Weighted cluster bounds for the spinless t–V model on a chain with four-rings, pentagons and four sites per cell at n = 1/2

Spinless fermions move on an infinite one-dimensional lattice with sites A, B, C and D in each cell. Each cell's bonds, with the far end's cell offset in brackets, are of three types:
  α: A–B, A–D, B–C(1), D–C(1)
  β: A–C
  γ: C–A(1)
Coordination numbers are 4 for A and C, and 2 for B and D.

  H = Σ_bonds [−t T_ij + V q_i q_j],

with T_ij = c†_i c_j + h.c. and q_i = n_i − ½. Here t = 1 and V = −0.5. There are n = 1/2 fermions per site, or 2 per cell, and e is the ground-state energy per site. How well do clusters of 2 to 14 sites bound e from below?

Bounds are rounded outwards (lower ones down, upper ones up), and a tiny safety margin can shift even round values. Unless stated otherwise, gaps and percentages come from the printed numbers.

Single bonds. First write H as a sum of two-site operators h.
  α, 4 per cell (1 = A, 2 = B): h = −T_12 − 0.5 q_1 q_2. With N = 0 to 2 fermions the lowest levels are −0.125, −0.875 and −0.125.
  β, 1 per cell (1 = A, 2 = C): the same h as α.
  γ, 1 per cell (1 = C, 2 = A): the same h as α.
The minima add, so e ≥ [4 × (−0.875) − 0.875 − 0.875]/4 = −1.3125.

Upper bounds come from trial states. Uncorrelated sites, filled at random, have energy 0. A Hartree–Fock state in a tripled cell (densities that differ by up to 0.44 on equivalent sites) gives e ≤ −0.6291. Matrix-product states of bond dimension 16, 40 and 100 give e ≤ −0.6227, −0.6279 and −0.6294. A gap is the distance from a lower bound to −0.6294, relative to the energy 0.6294 gained over the uncorrelated sites.

Anderson's clusters. Averaging a ground state over the lattice's symmetries keeps its energy and gives equivalent terms equal means. The equivalent sites are A ~ C and B ~ D. So if a cluster operator h has the same total coefficient, for each type of term, as one cell of H − μ Σ q_i, then 4e = ⟨h⟩, which is at least the lowest level λ of h over all sectors of particle number. Each bound has its own best μ, and a cluster's means refer to a mixture of the lowest states of h with the right density. Several clusters (I, II, …) may share h, and then their λ add. In equal sharing, each of them counts once for every symmetric copy that it has per cell. The table gives the lower bound on e when each total is shared equally, and when the shares are optimized. Sites are named by position, so B1 is site B of cell 1.
row | sites | shape | bonds | largest sector | equal weights | optimized | gap | seconds
(a) | A0 B0 C0; A0 C0 A1 | path; path | 1α 1β; 1β 1γ | 3 | −1.1277 | −1.1251 | 79% | <0.1
(b) | A0 B0 C0; B0 C1 A2 | path; path | 1α 1β; 1α 1γ | 3 | −1.0095 | −1.0095 | 60% | <0.1
(c) | A0 B0 C0 A1 | path | 1α 1β 1γ | 6 | −1.1251 | −1.1251 | 79% | <0.1
(d) | B0 A1 C1 A2 | star | 1α 1β 1γ | 6 | −0.9508 | −0.9508 | 51% | <0.1
(e) | A0 B0 C0 A1 C1 | 5-ring | 2α 2β 1γ | 10 | −0.9086 | −0.9082 | 44% | <0.1
(f) | B0 D0 A1 C1 A2 | star | 2α 1β 1γ | 10 | −0.7458 | −0.7458 | 18% | <0.1
(g) | A0 B0 C0 D0 A1 C1 | 4-ring, two 5-rings | 4α 2β 1γ | 20 | −0.7551 | −0.7533 | 20% | <0.1
(h) | A0 B0 D0 A1 C1 A2 | 4-ring, two dangling sites | 4α 1β 1γ | 20 | −0.7417 | −0.7104 | 13% | <0.1
(i) | A0 B0 C0 D0 A1 B1 C1 | 4-ring, two 5-rings, one dangling site | 5α 2β 1γ | 35 | −0.7562 | −0.7324 | 16% | 0.1
(j) | A0 B0 C0 D0 A1 C1 A2 | 4-ring, two 5-rings, one dangling site | 4α 2β 2γ | 35 | −0.7232 | −0.6935 | 10% | 0.1
(k) | A0 B0 C0 D0 A1 B1 C1 D1 | 4-ring, two 5-rings, two dangling sites | 6α 2β 1γ | 70 | −0.7252 | −0.6988 | 11% | 0.1
(l) | C0 A1 B1 C1 D1 A2 C2 A3 | 4-ring, two 5-rings, two dangling sites | 4α 2β 3γ | 70 | −0.6938 | −0.6737 | 7.0% | 0.1
(m) | A0 B0 C0 D0 A1 B1 C1 D1 C2 | two 4-rings, two 5-rings | 8α 2β 1γ | 126 | −0.7304 | −0.6912 | 9.8% | 0.3
(n) | A0 B0 C0 D0 A1 B1 C1 D1 A2 C2 | two 4-rings, four 5-rings | 8α 3β 2γ | 252 | −0.6835 | −0.6708 | 6.6% | 0.3
(o) | A0 B0 C0 D0 A1 B1 C1 D1 A2 B2 C2 D2 | two 4-rings, four 5-rings, two dangling sites | 10α 3β 2γ | 924 | −0.6961 | −0.6660 | 5.8% | 1
(p) | C0 A1 B1 C1 D1 A2 B2 C2 D2 A3 C3 A4 | two 4-rings, four 5-rings, two dangling sites | 8α 3β 4γ | 924 | −0.6668 | −0.6601 | 4.9% | 0.9
(q) | A0 B0 C0 D0 A1 B1 C1 D1 A2 B2 C2 D2 A3 C3 | three 4-rings, six 5-rings | 12α 4β 3γ | 3432 | −0.6728 | −0.6544 | 4.0% | 3
With equal weights (c), (g), (i), (k), (m), (o) and (q) each lose to some smaller cluster. Optimized, (o) with 12 sites beats every equal-weight row. At equal size, optimized (f) beats (e) and (h) beats (g) despite having fewer bonds.

Number the sites as listed, from 1. Row (a) has bonds α 12, β 13 in I and β 12, γ 23 in II. Its optimized weights, at μ = 0, round to
  h on I = −4 T_12 − 0.8 T_13 − 2 q_1 q_2 − 0.4 q_1 q_3.
  h on II = −0.2 T_12 − T_23 − 0.1 q_1 q_2 − 0.5 q_2 q_3.
With 0, 1, 2, … fermions the lowest levels are about −0.60, −3.600, −3.600, −0.60 on I; −0.15, −0.900, −0.900, −0.15 on II. The proved minima give e ≥ [−3.6001 − 0.9001]/4 ≥ −1.1251.

Row (g) has bonds α 12 14 26 46, β 13 56, γ 35. Its optimized weights, at μ = −0.176, round to
  h = −4(T_12 + T_14 + T_26 + T_46)/4 − (T_13 + T_56)/2 − T_35 − 2(q_1 q_2 + q_1 q_4 + q_2 q_6 + q_4 q_6)/4 − 0.5(q_1 q_3 + q_5 q_6)/2 − 0.5 q_3 q_5 + 0.006(q_1 + q_6)/2 + 0.346(q_3 + q_5)/2 + 0.352(q_2 + q_4)/2.
The levels are about −1.10, −2.58, −3.013, −3.013, −3.013, −1.97, −0.40. The proved minimum gives e ≥ −3.0130/4 ≥ −0.7533.

Row (h) has bonds α 12 13 25 35, β 45, γ 56. Its optimized weights, at μ = 0, round to
  h = −0.99(T_12 + T_13)/2 − 3.01(T_25 + T_35)/2 − T_45 − T_56 − 0.5(q_1 q_2 + q_1 q_3)/2 − 1.5(q_2 q_5 + q_3 q_5)/2 − 0.5 q_4 q_5 − 0.5 q_5 q_6.
The levels are about −0.75, −2.60, −2.841, −2.824, −2.841, −2.60, −0.75. The proved minimum gives e ≥ −2.8415/4 ≥ −0.7104.

Row (l) has bonds α 23 25 37 57, β 24 67, γ 12 46 78. In its certificate, at μ = −0.02, h is the sum over rows of the coefficient times the average of the operators.
operators | equal share | mean at equal shares (uncertified) | optimized coefficient, rounded
T_ij on γ bonds, total −1:
  T_12, T_78 | 2/3 | 0.43 | −0.91
  T_46 | 1/3 | 0.77 | −0.09
q_i q_j on γ bonds, total −0.5:
  q_1 q_2, q_7 q_8 | 2/3 | −0.03 | −0.34
  q_4 q_6 | 1/3 | −0.14 | −0.16
q_i on A and C, total 0.04:
  q_1, q_8 | 1/3 | −0.13 | −0.02
  q_2, q_7 | 1/3 | 0.02 | −0.01
  q_4, q_6 | 1/3 | 0.09 | 0.07
The terms that leave no choice add −4(T_23 + T_25 + T_37 + T_57)/4 − (T_24 + T_67)/2 − 2(q_2 q_3 + q_2 q_5 + q_3 q_7 + q_5 q_7)/4 − 0.5(q_2 q_4 + q_6 q_7)/2 + 0.04(q_3 + q_5)/2.
The levels are about −0.79, −2.32, −2.699, −2.697, −2.690, −2.693, −2.691, −2.25, −0.71. The proved minimum gives e ≥ −2.6989/4 ≥ −0.6748. A separate certificate, not shown, has less rounded coefficients, and its own minimum over all particle numbers gives −0.6737. Equal weights let ⟨T_46⟩ exceed ⟨T_12⟩ by 0.34, and the optimum brings both to about 0.47.

Reweighting (l) gains 0.0201, or 31% of its gap at equal weights. By the unrounded bounds of separate runs, reweighting only T_ij gives 89% of that gain, only q_i q_j gives 52% and only q_i gives 24%. Reweighting all but T_ij gives 76%, all but q_i q_j gives over 99% and all but q_i gives 93%.

The gap 0.0443 of (l) splits among the terms of H by the difference of their uncertified means:
term | coefficient per site | mean in the bound | in the best trial state | part of the gap
T_ij on α bonds | −1 | 0.4688 | 0.4523 | 0.0165
T_ij on β bonds | −0.25 | 0.4490 | 0.3980 | 0.0128
T_ij on γ bonds | −0.25 | 0.4695 | 0.4118 | 0.0144
q_i q_j on α bonds | −0.5 | −0.0316 | −0.0352 | 0.0018
q_i q_j on β bonds | −0.125 | −0.0331 | −0.0316 | −0.0002
q_i q_j on γ bonds | −0.125 | −0.0385 | −0.0304 | −0.0010

Result: −0.6544 ≤ e ≤ −0.6294, a gap of 4.0%. The lower bound comes from row (q), by a separate certificate that is not shown.